A sum of squares for the XXZ model on a star with six arms

Each site has a spin ½ with Pauli matrices X, Y, Z, and a string is a product of these. Enclose the lowest eigenvalue E₀ of
  (a) H = 2X₁X₂ + 2Y₁Y₂ + 2X₁X₃ + 2Y₁Y₃ + 2X₁X₄ + 2Y₁Y₄ + 2X₁X₅ + 2Y₁Y₅ + 2X₁X₆ + 2Y₁Y₆ + 2X₁X₇ + 2Y₁Y₇ + Z₁Z₂ + Z₁Z₃ + Z₁Z₄ + Z₁Z₅ + Z₁Z₆ + Z₁Z₇
  (b) H = 4X₁X₂ + 4Y₁Y₂ + 4X₁X₃ + 4Y₁Y₃ + 4X₁X₄ + 4Y₁Y₄ + 4X₁X₅ + 4Y₁Y₅ + 4X₁X₆ + 4Y₁Y₆ + 4X₁X₇ + 4Y₁Y₇ − Z₁Z₂ − Z₁Z₃ − Z₁Z₄ − Z₁Z₅ − Z₁Z₆ − Z₁Z₇

Bounds are rounded outwards (lower ones down, upper ones up). Unless stated otherwise, percentages come from the rounded numbers as printed.

(a) Giving each term its own lowest eigenvalue, E₀ ≥ −30. The aim is to write the energy as a constant plus squares A†A, whose means cannot be negative. H is unchanged by the site permutations (2 3 4 5 6 7) and (2 3). Average the ground state over the group that these generate, and write ≃ between operators that then have equal means. Then H ≃ 12X₁X₂ + 12Y₁Y₂ + 6Z₁Z₂. In A†A, two strings with real coefficients leave a cross term only if they commute, and a relative factor i reverses that. Take
  A₁ = 7 + 3X₁X₂ + Y₁Y₂ + 3X₁X₃ + 5Y₁Y₃ − 2Z₁Z₃ + 2Z₁Z₄ + 2Z₁Z₅ + 2Z₁Z₆ + 2Z₁Z₇ − 2iY₁Z₂X₃ + 2iY₁X₂Z₃
    A₁†A₁ = 121 + 34X₁X₂ + 14Y₁Y₂ + 62X₁X₃ + 82Y₁Y₃ − 70Z₁Z₃ + 28Z₁Z₄ + 28Z₁Z₅ + 28Z₁Z₆ + 28Z₁Z₇ + 6Z₁Z₂ + 2X₂X₃ + 2Y₂Y₃ − 16Z₂Z₃ − 8Z₃Z₄ − 8Z₃Z₅ − 8Z₃Z₆ − 8Z₃Z₇ + 8Z₄Z₅ + 8Z₄Z₆ + 8Z₄Z₇ − 8X₁Z₂X₃Z₄ + 8X₁X₂Z₃Z₄ + 8Z₅Z₆ + 8Z₅Z₇ − 8X₁Z₂X₃Z₅ + 8X₁X₂Z₃Z₅ + 8Z₆Z₇ − 8X₁Z₂X₃Z₆ + 8X₁X₂Z₃Z₆ − 8X₁Z₂X₃Z₇ + 8X₁X₂Z₃Z₇ ≃ 121 + 96X₁X₂ + 96Y₁Y₂ + 48Z₁Z₂ + 2X₂X₃ + 2Y₂Y₃
Let W = A₁†A₁, and compare it with the energy term by term:
operator | coefficient in W | in 8H
X₁X₂ | 96 | 96
Y₁Y₂ | 96 | 96
Z₁Z₂ | 48 | 48
X₂X₃ | 2 | 0
Y₂Y₃ | 2 | 0
1 | 121 | 0
So 8H ≃ W − 121 − 2X₂X₃ − 2Y₂Y₃. As ⟨W⟩ ≥ 0 and no string's mean exceeds 1 in size, E₀ ≥ (−121 − 2 − 2)/8 = −125/8 = −15.625.

For an upper bound, start from the uniform mixture with Y₁Y₂ = Y₁Y₃ = Y₁Y₄ = Y₁Y₅ = Y₁Y₆ = Y₁Y₇ = −1. With c = cos θ and s = sin θ, U = exp(iθG/2) has U†PU = cP + i·sPG if P anticommutes with G. Apply U in turn for
  G = X₁Z₂Y₃, c₁ = 24/25, s₁ = −7/25
  G = X₁Y₅Z₇, c₂ = 24/25, s₂ = −7/25
  G = X₁Y₃Z₄, c₃ = 24/25, s₃ = −7/25
  G = X₁Y₃Z₆, c₄ = 24/25, s₄ = −7/25
Only products of the fixed strings have nonzero means in the starting state, so ⟨X₁X₂⟩ = s₁ = −7/25, ⟨Y₁Y₂⟩ = −c₂c₃c₄ = −13824/15625, ⟨X₁X₃⟩ = ⟨X₁X₅⟩ = ⟨Z₁Z₃⟩ = ⟨Z₁Z₅⟩ = 0, ⟨Y₁Y₃⟩ = ⟨Y₁Y₅⟩ = −c₁c₂c₃c₄ = −331776/390625, ⟨X₁X₄⟩ = s₃ = −7/25, ⟨Y₁Y₄⟩ = −c₁c₂c₄ = −13824/15625, ⟨X₁X₆⟩ = s₄ = −7/25, ⟨Y₁Y₆⟩ = −c₁c₂c₃ = −13824/15625, ⟨X₁X₇⟩ = s₂ = −7/25, ⟨Y₁Y₇⟩ = −c₁c₃c₄ = −13824/15625, ⟨Z₁Z₂⟩ = s₁c₂c₃c₄ = −96768/390625, ⟨Z₁Z₄⟩ = c₁c₂s₃c₄ = −96768/390625, ⟨Z₁Z₆⟩ = c₁c₂c₃s₄ = −96768/390625, ⟨Z₁Z₇⟩ = c₁s₂c₃c₄ = −96768/390625. This gives ⟨H⟩ = 2·(−7/25) + 2·(−13824/15625) + 2·(−331776/390625) + 2·(−7/25) + 2·(−13824/15625) + 2·(−331776/390625) + 2·(−7/25) + 2·(−13824/15625) + 2·(−7/25) + 2·(−13824/15625) − 96768/390625 − 96768/390625 − 96768/390625 − 96768/390625 ≤ −13.7061.

Hence −15.625 ≤ E₀ ≤ −13.7061, a gap of 14% of the trial energy's depth below the spectrum's mean (at 0). Numerically (uncertified) E₀ ≈ −14.8924, so the upper bound has 62% of the slack.

(b) Term by term, E₀ ≥ −54. Average as before. Then H ≃ 24X₁X₂ + 24Y₁Y₂ − 6Z₁Z₂. Take
  A₁ = 1 + X₁X₂ + Y₁Y₂ − Z₁Z₂
    A₁² = 4 + 4X₁X₂ + 4Y₁Y₂ − 4Z₁Z₂
  A₂ = 7Z₁ + 2Z₂ + 2Z₃ − 4Z₄ + 2Z₅ + 2Z₆ + 2Z₇ + 6iY₁X₄ − 6iX₁Y₄
    A₂†A₂ = 157 + 28Z₁Z₂ + 28Z₁Z₃ − 128Z₁Z₄ + 28Z₁Z₅ + 28Z₁Z₆ + 28Z₁Z₇ + 132X₁X₄ + 132Y₁Y₄ + 8Z₂Z₃ − 16Z₂Z₄ + 8Z₂Z₅ + 8Z₂Z₆ + 8Z₂Z₇ − 16Z₃Z₄ + 8Z₃Z₅ + 8Z₃Z₆ + 8Z₃Z₇ − 16Z₄Z₅ − 16Z₄Z₆ − 16Z₄Z₇ + 8Z₅Z₆ + 8Z₅Z₇ + 8Z₆Z₇ ≃ 157 + 12Z₁Z₂ + 132X₁X₂ + 132Y₁Y₂
Let W = 15A₁² + A₂†A₂:
operator | in W | in 8H
X₁X₂ | 15·4 + 132 = 192 | 192
Y₁Y₂ | 15·4 + 132 = 192 | 192
Z₁Z₂ | 15·(−4) + 12 = −48 | −48
1 | 15·4 + 157 = 217 | 0
So 8H ≃ W − 217. As ⟨W⟩ ≥ 0, E₀ ≥ −217/8 = −27.125.

For an upper bound, take these blocks side by side (unnormalized, with Z = 1 on ↑):
  2|↑↑↑⟩ − 3|↑↑↓⟩ − 3|↑↓↑⟩ + 3|↑↓↓⟩ + 3|↓↑↑⟩ − 3|↓↑↓⟩ − 3|↓↓↑⟩ + 2|↓↓↓⟩ on sites 1, 6 and 7, with ⟨X₁⟩ = 30/31, ⟨Y₁⟩ = ⟨Z₁⟩ = 0, ⟨X₁X₆⟩ = ⟨X₁X₇⟩ = −30/31, ⟨Y₁Y₆⟩ = ⟨Y₁Y₇⟩ = −6/31, ⟨Z₁Z₆⟩ = ⟨Z₁Z₇⟩ = −5/31
  |↑⟩ − |↓⟩ on site 2, with ⟨X₂⟩ = −1, ⟨Y₂⟩ = ⟨Z₂⟩ = 0
  |↑⟩ − |↓⟩ on site 3, with ⟨X₃⟩ = −1, ⟨Y₃⟩ = ⟨Z₃⟩ = 0
  |↑⟩ − |↓⟩ on site 4, with ⟨X₄⟩ = −1, ⟨Y₄⟩ = ⟨Z₄⟩ = 0
  |↑⟩ − |↓⟩ on site 5, with ⟨X₅⟩ = −1, ⟨Y₅⟩ = ⟨Z₅⟩ = 0
A term's mean is the product of its parts' means in the blocks. This gives ⟨H⟩ = 4·(30/31)·(−1) + 4·(30/31)·(−1) + 4·(30/31)·(−1) + 4·(30/31)·(−1) + 4·(−30/31) + 4·(−6/31) + 4·(−30/31) + 4·(−6/31) + 5/31 + 5/31 = −758/31 ≤ −24.4516.

Hence −27.125 ≤ E₀ ≤ −24.4516, a gap of 11% of the trial energy's depth below the spectrum's mean (at 0). Numerically E₀ ≈ −26.7308, so the upper bound has 85% of the slack. Of the unrounded lower bound's slack in the ground state, in shares rounded to add up, the squares in turn hold 13%, 87%.